Sums of squares for the gap of an AKLT chain with biaxial anisotropy

On an infinite chain with the Cartesian spin-1 states |x⟩, |y⟩, |z⟩, Ω has amplitudes ⋯A(s₁)A(s₂)⋯, where
A(x) = [[0,2], [2,0]]
A(y) = [[0,4], [−4,0]]
A(z) = [[5,0], [0,−5]]
In H = Σhᵢ, each h projects 2 adjacent sites on the kernel of their density matrix in Ω. Bound the bulk gap Δ.

All bounds are rounded outwards (lower ones down, upper ones up). The percentage width comes from the printed bounds, as does the factor after “at least”, which is rounded down.

The entries of A(s₁)A(s₂) give the 2-site states that occur in Ω:
(1,1): 4|xx⟩ − 8|xy⟩ + 8|yx⟩ − 16|yy⟩ + 25|zz⟩
(1,2): −10|xz⟩ − 20|yz⟩ + 10|zx⟩ + 20|zy⟩
(2,1): 10|xz⟩ − 20|yz⟩ − 10|zx⟩ + 20|zy⟩
(2,2): 4|xx⟩ + 8|xy⟩ − 8|yx⟩ − 16|yy⟩ + 25|zz⟩
They span 4 of 9 dimensions. Products of length 2 span all 2×2 matrices and 3 sites have exactly 4 zero-energy states. So on any longer stretch those differ only by their end indices, and Ω is the infinite chain's only one. The range of h, split into the parts P that it does not mix, is the orthogonal complement, spanned by these vectors:
P₁: 4|xx⟩ + |yy⟩; |xx⟩ − 6|yy⟩ − 4|zz⟩
P₂: |xy⟩ + |yx⟩
P₃: |xz⟩ + |zx⟩
P₄: |yz⟩ + |zy⟩

The transfer map E(X) = ΣA(s)XA(s)ᵀ is [[25,20], [20,25]] on X₁₁,X₂₂ and [[−25,−12], [−12,−25]] on X₁₂,X₂₁. From (x + 37)(x + 13)(x − 5)(x − 45) = 0 its top eigenvalue is λ = 45, with left eigenvector L = diag(1, 1) and right R = diag(1, 1). The next in modulus is −37, so the correlation length is 5.11.

One site has density matrix [[4,0,0], [0,16,0], [0,0,25]]/45. A single mode Σₓe^(ikx)(Oₓ − ⟨O⟩)Ω is orthogonal to Ω, so Δ is at most its energy f/S, where f and S are the Fourier sums over all x of ⟨O₀†HOₓ⟩ and of the connected Cₓ = ⟨O₀†Oₓ⟩. Leaving out each O that repeats a bound:
O | ⟨O⟩ | C₀, C₁, C₂ | f | k | S | Δ ≤
|x⟩⟨x| | 4/45 | 164/2025, 0, 0 | 0.09651 − 0.06547 cos k | 0 | 164/2025 | 0.384
|x⟩⟨y| | 0 | 16/45, −64/2025, −64/18225 | 28048/72657 − (241936/1816425) cos k | 0 | 64/225 | 8/9
|x⟩⟨z| | 0 | 5/9, −4/81, 52/3645 | 0.603 + 0.0141 cos k | π | 25/36 | 0.849
|y⟩⟨y| | 16/45 | 464/2025, 0, 0 | 0.410 − 0.0485 cos k | 0 | 464/2025 | 1.58
|y⟩⟨z| | 0 | 5/9, −16/81, 592/3645 | 0.640 − 0.0231 cos k | π | 25/9 | 0.239
|z⟩⟨x| | 0 | 4/45, −4/81, 52/3645 | 0.0695 − 0.0537 cos k | π | 41/180 | 0.541
|z⟩⟨y| | 0 | 16/45, −16/81, 592/3645 | 0.278 − 0.0250 cos k | π | 116/45 | 0.118
|z⟩⟨z| | 5/9 | 20/81, 0, 0 | 0.434 − 0.0597 cos k | 0 | 20/81 | 1.52
Optimizing a plane wave of one tensor B that replaces the A's on 1, 2, 3, 4, 5 sites (8, 24, 72, 216, 648 parameters, 2 s) gives Δ ≤ 0.01883, 0.018813, 0.018812, 0.018812, 0.018812 at k = π.

A short certificate, checked exactly, is M = 0.5{h₁,h₂} + 0.5{h₂,h₃} + {h₁,h₃} + ΣᵢΣ_P aᵢ(P) Pᵢ ≥ 0, where h = ΣP:
P | a₁, a₂, a₃ | 1 − Σa
P₁, P₂, P₃ | 0.25, 0.5, 0.236 | 0.014
P₄ | 0, 0.9, 0.086 | 0.014
The anticommutators have total weight 1 at each distance up to 2, as in H², and farther terms commute and have products ≥ 0. So the translates of M add up to at most H² − 0.014H, and Δ ≥ 0.014.

Lower bounds. Let εₘ be the least nonzero level of m consecutive terms with open ends. Terms more than 1 apart commute, so their products are ≥ 0, and ‖h‖ ≤ 1. Squaring the block and adding its translates, as Knabe did, then gives Δ ≥ (mεₘ − 1)/(m − 1), which no length below makes positive. Gosset and Mozgunov's weights j(m + 1 − j) on the terms give (35/32)(ε₅ − 1/7) at m = 5. More flexibly, a semidefinite program makes Σᵢⱼhᵢhⱼ/(m − |i − j|) − γΣhᵢ/m + Y⊗1 − 1⊗Y ≥ 0 on the block, where Y acts on the excited states of m − 1 terms, within each class of strings that they connect. Over all translates Y cancels and only distant products are missing, so H² ≥ γH and Δ ≥ γ.
m | largest matrix | εₘ ≥ | Gosset–Mozgunov | unknowns in Y | γ | seconds
2 | 7 | 1/2 | none | 6 | none | 0.01
3 | 21 | 0.3027 | 3/800 | 78 | 0.0150 | 0.05
4 | 61 | 0.2045 | 3/560 | 780 | 0.01824 | 0.6
5 | 183 | 0.1493 | 0.00704 | 7260 | 0.018724 | 66

What mattered at m = 4. Each version of that inequality is limited by a worst block state (uncertified), whose products at distance 0, 1, … add up to about the best γ, in units of its energy. With Y = 0 it has 14, 36, 36, 14% of its energy on successive terms, whereas Y forces equal shares.
version | % of its energy in the leading parts of h | products by distance | γ
Y = 0 | P₁: 40, P₃: 35, P₂: 25, the rest: <1 | 1.000, −1.062, 0.002, ≈0 | none
no products beyond distance 1 | P₁: 41, P₃: 37, P₂: 21, P₄: 1 | 1.0000, −0.9863 | 0.0137
full | P₃: 56, P₂: 38, P₁: 6, the rest: <1 | 1.0000, −0.9818, ≈0, ≈0 | 0.01824
The best trial state puts 16, 33, 51, <1% of its energy in P₁, P₂, P₃, P₄.

So 0.018724 ≤ Δ ≤ 0.018812, a width of 0.47% of the upper bound. The level ε₅ exceeds Δ by a factor of at least 7.9. A ring of 9 sites has gap 0.0779 (uncertified), but these bounds are for the infinite chain.